Bound states of a tree with nine attractive vertices and three leads

The wires are AB, AD, EF, EG, EH, HI, IJ of length 1; BC, BE, IK, IL of length 2. Half-infinite leads start at F, H and I. A continuous ψ has the energy ∫ψ′² + Σαψ(vertex)², with α = −3/2 at E and G; α = −1 at H and L; α = −1/2 at A, C, D, F and J; α = 0 at B, I and K. Count the levels λ = −κ² below the continuum, and bound them.

Bounds on λ and κ are rounded outwards (lower ones down, upper ones up), and for the supersolution κ coth κℓ is rounded down and κ/sinh κℓ up. Percentages and factors come from the printed bounds, and are rounded up.

For given vertex values, named after the vertices, the least energy is approached with ψ linear on the wires and nearly constant on the leads:

3A²/2 + 2B² + D²/2 + 2E² + F²/2 − G²/2 + H² + 3I² + J²/2 + K²/2 − L²/2 − 2AB − 2AD − BC − BE − 2EF − 2EG − 2EH − 2HI − 2IJ − IK − IL
= (1/2)(D − 2A)² − (1/2)(A + 2B)² + (1/2)(F − 2E)² − (1/2)(G + 2E)² + (1/2)(J − 2I)² + (1/2)(K − I)² − (1/2)(L + I)² + (I − H)² + 4(B − C/8 − E/8)² − (1/16)(C + E)² + 2(E − H/2)² − (1/2)H².

With five negative squares, there are exactly five negative levels.

Cutting every wire at its midpoint lowers all levels, and forcing ψ = 0 at a vertex's neighbours raises the lowest. Either way, each attractive vertex is left at the centre of a star, whose κ solves one equation.

vertex | cut star | pinned star
A | κ[2 tanh(κ/2)] = 1/2, κ ≤ 0.723 | unbound: Σ1/ℓ = 2 ≥ 1/2
C | κ[tanh(κ)] = 1/2, κ ≤ 0.772 | unbound: Σ1/ℓ = 1/2 ≥ 1/2
D, J | κ[tanh(κ/2)] = 1/2, κ ≤ 1.044 | unbound: Σ1/ℓ = 1 ≥ 1/2
E | κ[3 tanh(κ/2) + tanh(κ)] = 3/2, κ ≤ 0.818 | unbound: Σ1/ℓ = 7/2 ≥ 3/2
F | κ[1 + tanh(κ/2)] = 1/2, κ ≤ 0.416 | unbound: Σ1/ℓ = 1 ≥ 1/2
G | κ[tanh(κ/2)] = 3/2, κ ≤ 1.981 | κ[coth(κ)] = 3/2, κ ≥ 1.28
H | κ[1 + 2 tanh(κ/2)] = 1, κ ≤ 0.624 | unbound: Σ1/ℓ = 2 ≥ 1
L | κ[tanh(κ)] = 1, κ ≤ 1.2 | κ[coth(2κ)] = 1, κ ≥ 0.957

So −3.93 ≤ λ₁ ≤ −1.63.

For given vertex values, the least energy plus κ²∫ψ² is a quadratic form. Its matrix Q has the diagonal α + κ×(leads) + Σκ coth κℓ and the off-diagonals −κ/sinh κℓ. At κ = 1.45, (κ coth κℓ, κ/sinh κℓ) is (1.618, 0.720) for ℓ = 1; (1.458, 0.161) for ℓ = 2. Rounded down and applied to (1, 1, 1, 1, 17, 5, 104, 4, 1, 1, 1, 1), Q gives

A: 2.736×1 − 0.720×(1 + 1) = 1.296
B: 4.534×1 − 0.720×1 − 0.161×(1 + 17) = 0.916
C: 0.958×1 − 0.161×1 = 0.797
D: 1.118×1 − 0.720×1 = 0.398
E: 4.812×17 − 0.161×1 − 0.720×(5 + 104 + 4) = 0.283
F: 2.568×5 − 0.720×17 = 0.6
G: 0.118×104 − 0.720×17 = 0.032
H: 3.686×4 − 0.720×(17 + 1) = 1.784
I: 7.602×1 − 0.720×(4 + 1) − 0.161×(1 + 1) = 3.68
J: 1.118×1 − 0.720×1 = 0.398
K: 1.458×1 − 0.161×1 = 1.297
L: 0.458×1 − 0.161×1 = 0.297

Such a positive vector with no negative row (a supersolution) makes Q positive semidefinite, so λ₁ ≥ −2.1025. In general Q has one negative pivot for each level below −κ². Take the pivots from A to L.

At κ = 1.448 they are 2.73, 4.34, 0.951, 0.919, 4.80, 2.46, 0.0045, 0.746, 6.90, 1.04, 1.45, 0.453, and at 1.447 the negative one is H's −0.015, so −2.0968 ≤ λ₁ ≤ −2.0938.
At κ = 0.979 they are 2.10, 2.99, 0.492, 0.409, 3.39, 1.56, −0.446, 2.47, 5.32, 0.663, 1.00, 0.00042, and at 0.978 the negative ones are G's −0.45 and L's −0.00052, so −0.9585 ≤ λ₂ ≤ −0.9564.
At κ = 0.657 they are 1.78, 2.17, 0.193, 0.0049, −0.100, 9.94, 0.768, 1.41, 3.84, 0.414, 0.701, −0.304, and at 0.656 the negative ones are E's −1.4, H's −0.40 and L's −0.27, so −0.4317 ≤ λ₃ ≤ −0.4303.
At κ = 0.264 they are 1.55, 1.48, −0.108, 0.0048, 0.648, −0.720, 1.17, 0.639, 1.87, 0.0013, −47.9, 0.097, and at 0.263 the negative ones are C's −0.11, E's −0.12, H's −0.12 and L's −0.48, so −0.06970 ≤ λ₄ ≤ −0.06916.
At κ = 0.152 they are 1.52, 1.38, −0.160, −0.117, 2.06, 0.178, −2.28, 0.781, 1.93, −0.0070, 9.63, 0.0031, and at 0.151 the negative ones are C's −0.16, D's −0.12, G's −2.3, J's −0.0084 and L's −0.0024, so −0.02311 ≤ λ₅ ≤ −0.02280.

Against those upper bounds, κ² of the deepest cut stars overstates the binding energies by at most 88%, 51%, a factor of 2.6, a factor of 16 and a factor of 30, and the supersolution, with κ set just above the numerical ground state's, overstates the first by at most 0.42%.

With R the inverse of the zero-energy form's matrix, changing one α by −1/Rᵥᵥ makes that form singular, and a level passes through zero.

vertex | α | Rᵥᵥ | the count becomes
A | −1/2 | −2 | 4 for α ≥ 0
B | 0 | 0 | 5 for every α
C | −1/2 | −16 | 4 for α ≥ −7/16 ≈ −0.438
D | −1/2 | −6 | 4 for α ≥ −1/3
E | −3/2 | 0 | 5 for every α
F | −1/2 | 2 | 6 for α < −1
G | −3/2 | −2 | 4 for α ≥ −1
H | −1 | −2 | 4 for α ≥ −1/2
I | 0 | −1 | 4 for α ≥ 1
J | −1/2 | −2 | 4 for α ≥ 0
K | 0 | 1 | 6 for α < −1
L | −1 | −3 | 4 for α ≥ −2/3